Relaxation rate of the East model with a softened constraint

In equilibrium the sites of an infinite chain independently hold 0 or 1, with probabilities 1/9 and 8/9. Site i is redrawn at rate 1 if site i + 1 is 1, and at rate 1/10 otherwise. Bound the generator's gap Δ.

All bounds are rounded outwards (lower ones down, upper ones up). The percentage width comes from the printed bounds, as does the percentage after “at least”, which is rounded down.

Minus the generator is H = Σhᵢ, where hᵢ = g(1 − average over site i), and the rate g depends on the context, which is written with a dot for that site. Comparison with independent sites gives Δ ≥ 1/10.

On 2 free sites (in parentheses) between fixed ones, the nonzero blocks of H are
(00,01,10,11)0: [[16,−8,−8,0], [−1,81,0,−80], [−1,0,9,−8], [0,−10,−1,11]]/90, characteristic polynomial x(10x − 1)(100x² − 120x + 19), eigenvalues 0, 1/10, (6 − √17)/10, (6 + √17)/10
(00,01,10,11)1: [[88,−80,−8,0], [−10,90,0,−80], [−1,0,81,−80], [0,−10,−10,20]]/90, characteristic polynomial x(x − 1)(10x² − 21x + 10), eigenvalues 0, (21 − √41)/20, 1, (21 + √41)/20

On 3 free sites, the nonzero blocks of H are
(000,001,010,011,100,101,110,111)0: [[24,−8,−8,0,−8,0,0,0], [−1,89,0,−80,0,−8,0,0], [−1,0,89,−8,0,0,−80,0], [0,−10,−1,91,0,0,0,−80], [−1,0,0,0,17,−8,−8,0], [0,−1,0,0,−1,82,0,−80], [0,0,−10,0,−1,0,19,−8], [0,0,0,−10,0,−10,−1,21]]/90, characteristic polynomial x(10x − 1)(10x − 11)(100x² − 120x + 19)(500x³ − 1200x² + 805x − 141), eigenvalues 0, 1/10, (6 − √17)/10, 0.275, 0.741, …
(000,001,010,011,100,101,110,111)1: [[96,−80,−8,0,−8,0,0,0], [−10,98,0,−80,0,−8,0,0], [−1,0,161,−80,0,0,−80,0], [0,−10,−10,100,0,0,0,−80], [−1,0,0,0,89,−80,−8,0], [0,−1,0,0,−10,91,0,−80], [0,0,−10,0,−1,0,91,−80], [0,0,0,−10,0,−10,−10,30]]/90, characteristic polynomial x(x − 1)(10x − 11)(2x − 3)(10x² − 21x + 10)(50x² − 135x + 67), eigenvalues 0, (27 − √193)/20, (21 − √41)/20, 1, 11/10, …

A short certificate, checked exactly, is M = {h₁,h₂} + ΣᵢΣ_P aᵢ(P) g(P) Pᵢ ≥ 0, where h = Σg(P) P, with one projector P for each context:
context | g | a₁, a₂ | g − Σa
·0 | 1/10 | −0.2, 0.05 | 0.25
·1 | 1 | 0.7, 0.05 | 0.25
The anticommutators have total weight 1 at distance 1, as in H², and farther terms commute and have products ≥ 0. So the translates of M add up to at most H² − 0.25H, and Δ ≥ 0.25.

Upper bounds. A test function Σₓe^(ikx)uₓ gives Δ ≤ f/S, its Dirichlet form over its variance, per site. Below, [w] is 1 where the string w occurs and 0 elsewhere. For u = [10] at k = π, f sums probability × rate × |change|² over one direction of each move that contributes: 0(1→0)0 8/729 × 1/90 × 1; 1(1→0)0 64/729 × 1/90 × 4; 1(1→0)1 512/729 × 1/9 × 1. S is the Fourier sum of the covariances at all distances, and both come from unrounded values. The best few distinct bounds from each length of string, with k the best multiple of π/2 or π/3 for each u:
u | mean | covariance at distance 0, 1, … | k | S | f | Δ ≤
[0] | 1/9 | 8/81 | 0 | 8/81 | 4/45 | 9/10
[00] | 1/81 | 80/6561, 8/6561 | 0 | 32/2187 | 368/32805 | 23/30
[10] | 8/81 | 584/6561, −64/6561 | π | 712/6561 | 2692/32805 | 673/890
[000] | 1/729 | 0.00137, 80/531441, 8/531441 | 0 | 0.0017010 | 0.0013985 | 0.823
[110] | 64/729 | 0.0801, −0.00771, −0.00771 | π | 0.0801 | 0.0673 | 0.841
[0000] | 1/6561 | 0.000152, 0.0000169, 1.86×10⁻⁶, 1.86×10⁻⁷ | 0 | 0.000190 | 0.000172 | 0.906
[00000] | 1/59049 | 0.0000169, 1.88×10⁻⁶, 2.09×10⁻⁷, 2.29×10⁻⁸, … | 0 | 0.00002117 | 0.00002103 | 0.994
[000000] | 1/531441 | 1.88×10⁻⁶, 2.09×10⁻⁷, 2.32×10⁻⁸, 2.58×10⁻⁹, … | 0 | 2.35×10⁻⁶ | 2.55×10⁻⁶ | 1.09
Optimizing u on 2, 3, 7, 9 sites (2, 4, 64, 256 parameters, 0.5 s) gives Δ ≤ 0.701, 0.647, 0.628897, 0.628890.

Lower bounds. Let εₘ be the least nonzero level of m consecutive terms with the worst fixed boundary. Terms more than 1 apart commute, so their products are ≥ 0, and ‖h‖ ≤ 1. Squaring the block and adding its translates, as Knabe did, then gives Δ ≥ (mεₘ − 1)/(m − 1), which no length below makes positive. Gosset and Mozgunov's weights j(m + 1 − j) on the terms give (275/288)(ε₉ − 3/55) at m = 9. More flexibly, a semidefinite program makes Σᵢⱼhᵢhⱼ/(m − |i − j|) − γΣhᵢ/m + Y⊗1 − 1⊗Y ≥ 0 on the block, where Y acts on the excited states of m − 1 terms, within each class of strings that they connect. Over all translates Y cancels and only distant products are missing, so H² ≥ γH and Δ ≥ γ.
m | largest matrix | εₘ ≥ | that boundary | Gosset–Mozgunov | unknowns in Y | γ | seconds
2 | 4 | 1/10 | …0 | none | 2 | 0.262 | 0.01
3 | 8 | 1/10 | …0 | none | 12 | 0.430 | 0.01
4 | 16 | 1/10 | …0 | none | 56 | 0.594 | 0.02
5 | 32 | 1/10 | …0 | none | 240 | 0.62806 | 0.06
6 | 64 | 1/10 | …0 | none | 992 | 0.628832 | 0.5
7 | 128 | 0.099999 | …0 | 0.0166 | – | not run | 0.01
8 | 256 | 0.099999 | …0 | 0.0324 | – | not run | 0.06
9 | 512 | 0.099999 | …0 | 0.0434 | – | not run | 0.4

What mattered at m = 6. Each version of that inequality is limited by a worst block state (uncertified), whose products at distance 0, 1, … add up to about the best γ, in units of its energy. With Y = 0 it has ≈0, ≈0, ≈0, ≈0, ≈0, 100% of its energy on successive terms, whereas Y forces equal shares.
version | % of its energy in the leading contexts | products by distance | γ
Y = 0 | ·0: 100 | 0.1000, ≈0, ≈0, ≈0, ≈0, ≈0 | 0.0999
no products beyond distance 1 | ·0: 98, ·1: 2 | 0.118, 0.145 | 0.263
full | ·1: 79, ·0: 21 | 0.808, −0.240, 0.047, 0.011, 0.002, 0.0003 | 0.628832

So 0.628832 ≤ Δ ≤ 0.628890, a width of 0.0092% of the upper bound. The level ε₉ ≤ 0.100001, with ≈0, ≈0, ≈0, ≈0, ≈0, ≈0, ≈0, ≈0, 100% of its energy on successive terms, lies at least 84% below Δ: the ends put it inside the bulk gap.